Classical Heisenberg spins on the pyrochlore lattice, with J₁, J₂, J₃, J₄ and J₅

The infinite pyrochlore lattice has sites (0,0,0), (1,1,0), (1,0,1), (0,1,1), repeated with periods (2,2,0), (2,0,2) and (0,2,2), with metric R² = x² + y² + z². Each site has a classical unit vector S in three dimensions, and H = Σ J Sᵢ·Sⱼ, counting each pair once, with couplings labelled by symmetry class.

class | R² | example | pairs per site
1 | 2 | (0,0,0) to (1,1,0) | 3
2 | 6 | (0,0,0) to (2,−1,1) | 6
3 | 8 | (0,0,0) to (−2,2,0), no site at its midpoint | 3
4 | 10 | (0,0,0) to (−3,1,0) | 6
5 | 14 | (0,0,0) to (3,2,1) | 12

Bound the ground-state energy per site, E₀, for (J₁, J₂, J₃, J₄, J₅) = (5, −3, 1, 1, −1), (4, 2, 4, −1, −2), (5, 1, 1, −3, 2) and (5, 3, 2, −2, 2).

Decimal bounds are rounded outwards (lower ones down, upper ones up). Gaps come from the printed bounds.

The Luttinger–Tisza method relaxes |S| = 1 on every site to ⟨|S|²⟩ = 1 on average. The energy is then a quadratic form in Fourier modes, so E₀ ≥ min λ(k), where λ is the lowest eigenvalue of Λ = ½ Σ J e^(ik·r), summed over the separations r from one sublattice to another. Here k·r = ux + vy + wz, and the sublattices are those of (0,0,0), (0,1,1), (1,0,1) and (1,1,0). The nonzero upper entries are
Λ₁₁ = J₃(cos(2u−2w) + cos(2u−2v) + cos(2v−2w))
Λ₁₂ = J₁ cos(v+w) + J₂(cos(2u+v−w) + cos(2u−v+w)) + J₄(cos(3v−w) + cos(v−3w)) + J₅(cos(2u+3v+w) + cos(2u+v+3w) + cos(2u−v−3w) + cos(2u−3v−w))
Λ₁₃ = J₁ cos(u+w) + J₂(cos(u+2v−w) + cos(u−2v−w)) + J₄(cos(3u−w) + cos(u−3w)) + J₅(cos(3u+2v+w) + cos(3u−2v+w) + cos(u+2v+3w) + cos(u−2v+3w))
Λ₁₄ = J₁ cos(u+v) + J₂(cos(u−v+2w) + cos(u−v−2w)) + J₄(cos(3u−v) + cos(u−3v)) + J₅(cos(3u+v+2w) + cos(3u+v−2w) + cos(u+3v+2w) + cos(u+3v−2w))
Λ₂₂ = J₃(cos(2u+2v) + cos(2u+2w) + cos(2v−2w))
Λ₂₃ = J₁ cos(u−v) + J₂(cos(u+v+2w) + cos(u+v−2w)) + J₄(cos(3u+v) + cos(u+3v)) + J₅(cos(3u−v+2w) + cos(3u−v−2w) + cos(u−3v+2w) + cos(u−3v−2w))
Λ₂₄ = J₁ cos(u−w) + J₂(cos(u+2v+w) + cos(u−2v+w)) + J₄(cos(3u+w) + cos(u+3w)) + J₅(cos(3u+2v−w) + cos(3u−2v−w) + cos(u+2v−3w) + cos(u−2v−3w))
Λ₃₃ = J₃(cos(2u+2v) + cos(2u−2w) + cos(2v+2w))
Λ₃₄ = J₁ cos(v−w) + J₂(cos(2u+v+w) + cos(2u−v−w)) + J₄(cos(3v+w) + cos(v+3w)) + J₅(cos(2u+3v−w) + cos(2u+v−3w) + cos(2u−v+3w) + cos(2u−3v+w))
Λ₄₄ = J₃(cos(2u+2w) + cos(2u−2v) + cos(2v+2w))

Symmetric points of the zone, with some exact eigenvalues, are:
k₁ = (0°, 0°, 0°): 3J₃ − J₁ − 2J₂ − 2J₄ − 4J₅ (×3), 3J₁ + 6J₂ + 3J₃ + 6J₄ + 12J₅
k₂ = (90°, 0°, 0°): J₁ − 2J₂ − J₃ + 2J₄ − 4J₅ (×2), 2J₂ + 4J₅ − J₁ − J₃ − 2J₄ (×2)
k₃ = (90°, 45°, 0°): J₁ − 2J₂ − J₃ (×2), 2J₂ − J₁ − J₃ (×2)
k₄ = (45°, 45°, 45°): 2J₁ − J₃ − 4J₄, 2J₄ − J₁ − J₃ (×2), 3J₃

For (5, −3, 1, 1, −1), in terms of each class's mean C = ⟨Sᵢ·Sⱼ⟩, the energy per site is E = 15C₁ − 18C₂ + 3C₃ + 6C₄ − 12C₅ ≥ −54. A squared sum of the spins a, b, c, … of a cluster is never negative, and averaging it over the cluster's symmetry images constrains these means. Brackets give the classes of its pairs. Elaborate squares can do better than simple ones, but are listed only where they match the best bound from λ.
On the tetrahedron a (3,−1,0), b (2,2,0), c (1,0,1), d (4,1,1) [ac, ad, bc, bd in class 2; ab, cd in 4], ⟨|a + b − c − d|²⟩ = 4 − 8C₂ + 4C₄, so L₁ = 1 − 2C₂ + C₄ ≥ 0.
On the tetrahedron a (0,0,0), b (1,1,0), c (3,2,1), d (2,3,1) [ab, cd in 1; bc, bd in 2; ac, ad in 5], ⟨|c + d − a − b|²⟩ = 4 + 4C₁ − 4C₂ − 4C₅, so L₂ = 1 + C₁ − C₂ − C₅ ≥ 0.
On the rectangle a (2,−2,0), b (3,−1,0), c (0,0,0), d (1,1,0) [ab, cd in 1; ac, bd in 3; ad, bc in 4], ⟨|a + b + c + d|²⟩ = 4 + 4C₁ + 4C₃ + 4C₄, so L₃ = 1 + C₁ + C₃ + C₄ ≥ 0. So E + 18 = 3L₁ + 12L₂ + 3L₃ ≥ 0.
In floating point, λ = −6, −18, −12, −4 at the symmetric points. The least found is −18, at k₂.
Coplanar spins at azimuth k·r + φ on the site at r (one φ for each sublattice), with k = (90°, 0°, 0°), φ = (0°, 180°, 180°, 0°), all at polar angle 90° (as whenever none is given), have C = (−1/3, 1/3, −1/3, −1/3, 1/3) and E = −18. So E₀ = −18. Relative to the size of the upper bound, the gaps were 200% (bonds) and 0 (squares). The lower bound used only ⟨|S|²⟩ = 1, so it holds for every mode. The uniform mode has eigenvalue −6, so at magnetization M, E ≥ −18 + 12M², and a field h ≥ 24, which adds −hM, saturates the spins.

For (4, 2, 4, −1, −2), E = 12C₁ + 12C₂ + 12C₃ − 6C₄ − 24C₅ ≥ −66.
On a (3,0,−1), b (3,−1,0), c (0,0,0), d (0,1,1), e (3,2,1), f (3,1,2) [ab, cd, ef in 1; ae, bf in 3; ac, af, bc, be, de, df in 4; ad, bd, ce, cf in 5], ⟨|a + b − c − d + e + f|²⟩ = 6 + 6C₁ + 4C₃ − 4C₄ − 8C₅, so L₄ = 3 + 3C₁ + 2C₃ − 2C₄ − 4C₅ ≥ 0.
On a (1,1,0), b (2,2,0), c (1,0,1), d (0,1,1), e (2,0,2), f (0,2,2) [ab, ac, ad, cd, ce, df in 1; ae, af, bc, bd, cf, de in 2; be, bf, ef in 3], ⟨|a + b + c + d + e + f|²⟩ = 6 + 12C₁ + 12C₂ + 6C₃, so L₅ = 1 + 2C₁ + 2C₂ + C₃ ≥ 0.
On a (0,0,0), b (1,1,0), c (3,2,1), d (3,1,2), e (1,3,2) [ab, cd in 1; bc, ce in 2; bd, be, de in 3; ac, ad, ae in 5], L₆ = ⟨|b + c + d + e − a|²⟩ = 5 + 4C₂ + 6C₃ − 6C₅ ≥ 0.
On the tetrahedron a (0,0,0), b (2,3,1), c (3,1,2), d (1,2,3) [bc, bd, cd in 2; ab, ac, ad in 5], ⟨|b + c + d − a|²⟩ = 4 + 6C₂ − 6C₅, so L₇ = 2 + 3C₂ − 3C₅ ≥ 0.
On the tetrahedron a (3,3,0), b (1,0,1), c (2,0,2), d (0,2,2) [bc in 1; bd in 2; cd in 3; ab, ac, ad in 5], ⟨|b + c + d − a|²⟩ = 4 + 2C₁ + 2C₂ + 2C₃ − 6C₅, so L₈ = 2 + C₁ + C₂ + C₃ − 3C₅ ≥ 0. So E + 322/17 = 3L₄ + (21/17)L₅ + (12/17)L₆ + (35/17)L₇ + (9/17)L₈ ≥ 0.
Here λ = 6, −10, −4, −10 at the symmetric points. The least found is −13, at k = (60°, 60°, 0°). A grid of N steps along each reciprocal period misses at most B(2π/N)²/8, where B sums bounds on Λ's second derivatives in those phases. With B = 225/2, the grids N = 8, 64, 8192 (refined only where needed, in interval arithmetic) have the least λ = −12.4853, −12.9902, −13.0000, and so prove E₀ ≥ −21.2, −13.13, −13.0001, in 7 s. The eigenvector there would need |S|² = (0, 2, 2, 0) on the sublattices.
Coplanar spins with k = (61.2°, 0°, 43.1°), φ = (0°, 0°, 180°, 180°) have C = (−0.034450, −0.258309, −0.168355, 0.274485, 0.169369) and E ≤ −11.2451. So −13.0001 ≤ E₀ ≤ −11.2451. The gaps were 487% (bonds), 68% (squares) and 16% (Luttinger–Tisza).

For (5, 1, 1, −3, 2), E = 15C₁ + 6C₂ + 3C₃ − 18C₄ + 24C₅ ≥ −66.
On the regular tetrahedron a (0,0,0), b (1,1,0), c (1,0,1), d (0,1,1) [all pairs in class 1], ⟨|a + b + c + d|²⟩ = 4 + 12C₁, so L₉ = 1 + 3C₁ ≥ 0.
On the sites of L₄, ⟨|a + b − c + d − e − f|²⟩ = 6 + 2C₁ − 4C₃ − 12C₄ + 8C₅, so L₁₀ = 3 + C₁ − 2C₃ − 6C₄ + 4C₅ ≥ 0.
On a (0,0,0), b (1,1,0), c (1,0,1), d (3,2,1), e (3,1,2) [ab, ac, bc, de in 1; bd, ce in 2; be, cd in 3; ad, ae in 5], L₁₁ = ⟨|a + b + c + d + e|²⟩ = 5 + 8C₁ + 4C₂ + 4C₃ + 4C₅ ≥ 0.
On the tetrahedron a (2,0,−2), b (2,−2,0), c (0,0,0), d (0,1,1) [cd in 1; ab, ac, bc in 3; ad, bd in 5], ⟨|a + b + c + d|²⟩ = 4 + 2C₁ + 6C₃ + 4C₅, so L₁₂ = 2 + C₁ + 3C₃ + 2C₅ ≥ 0.
On the sites of L₆, ⟨|2a + b + c + d + e|²⟩ = 8 + 6C₁ + 4C₂ + 6C₃ + 12C₅, so L₁₃ = 4 + 3C₁ + 2C₂ + 3C₃ + 6C₅ ≥ 0. So E + 197/10 = (1/5)L₉ + 3L₁₀ + (9/10)L₁₁ + (3/5)L₁₂ + (6/5)L₁₃ ≥ 0.
Here λ = −6, −12, −4, −12 at the symmetric points. The least found is −13.2926, at k = (50.7°, 24.4°, 24.4°). With B = 477/4, the grids N = 8, 64, 8192 have the least λ = −13.0771, −13.2862, −13.29258, and so prove E₀ ≥ −22.3, −13.43, −13.2926, in 20 s. The eigenvector there would need |S|² = (0.05, 2.25, 0.85, 0.85) on the sublattices.
Coplanar spins with k = (76.3°, 0°, 0°), φ = (0°, 0°, 180°, 180°) have C = (0.17544, −0.45383, −0.25854, 0.47351, −0.15576) and E ≤ −13.1284. So −13.2926 ≤ E₀ ≤ −13.1284. The gaps were 403% (bonds), 50% (squares) and 1.3% (Luttinger–Tisza).

For (5, 3, 2, −2, 2), E = 15C₁ + 18C₂ + 6C₃ − 12C₄ + 24C₅ ≥ −75.
On a (0,−1,−1), b (0,0,0), c (1,1,0), d (−1,2,1), e (−2,0,2) [ab, bc in 1; ac, bd, cd, de in 2; be in 3; ad, ae, ce in 5], L₁₄ = ⟨|a + b + c + d + e|²⟩ = 5 + 4C₁ + 8C₂ + 2C₃ + 6C₅ ≥ 0.
On the sites of L₆, L₁₅ = ⟨|a + b + c + d + e|²⟩ = 5 + 4C₁ + 4C₂ + 6C₃ + 6C₅ ≥ 0.
On a (2,2,0), b (3,3,0), c (1,0,1), d (0,1,1), e (2,0,2) [ab, cd, ce in 1; ac, ad, de in 2; ae in 3; bc, bd, be in 5], L₁₆ = ⟨|a + b + c + d + e|²⟩ = 5 + 6C₁ + 6C₂ + 2C₃ + 6C₅ ≥ 0. So E + 301/15 = (11/15)L₅ + 2L₁₀ + (5/4)L₁₄ + (59/60)L₁₅ + (13/30)L₁₆ ≥ 0.
Here λ = −9, −15, −3, −11 at the symmetric points. The least found is −16.5103, at k = (76.7°, 0°, 0°). With B = 495/4, the grids N = 8, 64, 8192 have the least λ = −15.9822, −16.5058, −16.51028, and so prove E₀ ≥ −25.6, −16.66, −16.5103, in 2 s.
Coplanar spins with k = (76.7°, 0°, 0°), φ = (0°, 0°, 180°, 180°) have C = (0.179967, −0.451418, −0.262769, 0.470467, −0.160918) and E ≤ −16.5102. So −16.5103 ≤ E₀ ≤ −16.5102. The gaps were 354% (bonds), 22% (squares) and 0.00061% (Luttinger–Tisza, all from the grid and rounding).